Sum-rule bounds on the polarizability of AsO⁺

AsO⁺ has a bond of 1.57 Å, with z pointing from As to O. Ĥ is the Coulomb Hamiltonian of 8 electrons (32 more are frozen) in 8 orbitals: 9σ² 10σ² 4π⁴ of Hartree–Fock (RHF) in aug-cc-pVDZ, and the 4 virtual combinations spanning their coupled response to an electric field along x. Its rounded integrals define a finite-basis problem, not the continuum one. Energies are in Eh, with totals counted from E(RHF) = −2308.695 Eh. The Fock levels are 9σ −1.032 (59% on As), 10σ −0.811 (52% on As), 4π −0.797 (75% on O), v₁ −0.269 (79% on As), v₂ 0.030, v₃ 0.135 and v₄ 0.321. Percentages are uncertified weights of orbitals on atoms and, below, of vectors in excitations i → a of the RHF determinant (only the largest are listed).

ψ is the lowest of 480 ¹A₁ states (in C₂v). An excited state n, at ω above it, has strength s = |⟨n|X|ψ⟩|², where X sums the electrons' coordinates. Bound α_xx = 2Σs/ω in atomic units, from the sums m_k = Σsωᵏ, which are expectation values in ψ, and a sharp floor under ω. Bounds are rounded outwards. Widths are taken from the printed bounds; other table entries, intermediate steps and diagnostics use unrounded values.

X takes ψ into 444 excited ¹B₁ states, as 32% 4π → v₂, 26% 9σ → v₁ and 15% 4π → v₃. The lowest (93% 10σ → v₁) has ω ≥ Δ = 0.255. Both ψ and Δ come from an untimed diagonalization, and are then verified. The sums are m₀ = 4.87396, m₁ = 3.18595, m₂ = 2.25882 and m₃ = 1.73908. Putting every ω at Δ gives Unsöld's α_xx ≤ 2m₀/Δ = 9.7479/0.255 ≈ 38.3. The mean is a₁ = m₁/m₀ = 0.65367, so by convexity α_xx ≥ 9.7479/0.65367 ≈ 14.9. With the variance b₁² = m₂/m₀ − a₁² ≈ 0.03617, the worst case is a 2×2 matrix with elements a₁, b₁ and a* that has one level at Δ. That needs a* = 0.255 + 0.03617/(0.65367 − 0.255) ≈ 0.3457, so α_xx ≤ 9.7479/(0.65367 − 0.03617/0.3457) ≈ 17.8. From m₃ the true element is a₂ ≈ 0.8359, and 9.7479/(0.65367 − 0.03617/0.8359) ≈ 15.96 is a lower bound again. In general the sums through m_2k fix k Lanczos steps, and α_xx = 2m₀/(a₁ − b₁²/(a₂ − b₂²/…)). As the derivatives of 1/ω alternate in sign, this is too low when cut off after a_k (Gauss), and too high when closed by the a* that puts a pole at Δ (Radau):
k | a_k | b_k | a* | α_xx ≥ | ≤ | width/middle
1 | 0.6537 | 0.1902 | 0.3457 | 14.9 | 17.8 | 18%
2 | 0.8359 | 0.3974 | 0.5772 | 15.96 | 16.55 | 3.6%
3 | 1.249 | 0.8788 | 1.404 | 16.17 | 16.41 | 1.5%
4 | 2.238 | 0.9709 | 1.387 | 16.274 | 16.358 | 0.51%
5 | 2.258 | 1.278 | 2.128 | 16.313 | 16.348 | 0.21%
6 | 3.027 | 1.444 | 2.573 | 16.332 | 16.346 | 0.086%
7 | 4.186 | 1.782 | 2.225 | 16.3386 | 16.3439 | 0.032%
8 | 3.717 | 1.997 | 2.927 | 16.3410 | 16.3434 | 0.015%

The 8 steps take 2 ms. At k = 2, Gauss puts the rounded strengths 3.490 at 0.534 and 1.384 at 0.956, and Radau 0.403 at 0.255, 4.055 at 0.640 and 0.416 at 1.171. The uncertified spectrum's main lines are 1.57 at 0.550 (80% 4π → v₂), 1.49 at 0.658 (79% 4π → v₃) and 0.764 at 0.847 (77% 10σ → v₄). Radau's pole at Δ gives 19% of its bound, and the real level 11% of α_xx. The upper side has 35% of the unrounded slack. The oscillator strengths sum to 2m₁ = 6.37, against 8 active electrons.

For comparison, coupled Hartree–Fock with all electrons and all of aug-cc-pVDZ gives α_xx = 16.6 (uncertified). At a frequency ν < 0.255, 2/ω becomes 1/(ω − ν) + 1/(ω + ν). At k = 8, the ν² coefficient of α_xx lies in [67.44, 67.92], and α_xx(ν) in:
ν | k = 1 | k = 2 | k = 8
0.076 | [15.1, 18.6] | [16.25, 17.04] | [16.7493, 16.7555]
0.15 | [15.7, 22.0] | [17.1, 19.0] | [18.225, 18.268]
0.23 | [17.0, 49.8] | [19.1, 32.3] | [24.8, 26.8]

Changing As–O from 1.57 Å, with new orbitals:
As–O | Δ | m₀ | a₁ | b₁ | α_xx at k = 1 | at k = 8
1.40 Å | 0.302 | 4.682 | 0.6751 | 0.201 | [13.8, 16.3] | [15.3818, 15.3833]
1.80 Å | 0.179 | 5.101 | 0.6217 | 0.176 | [16.4, 20.6] | [17.7851, 17.7919]

So α_xx rises at each step from 1.40 Å to 1.80 Å.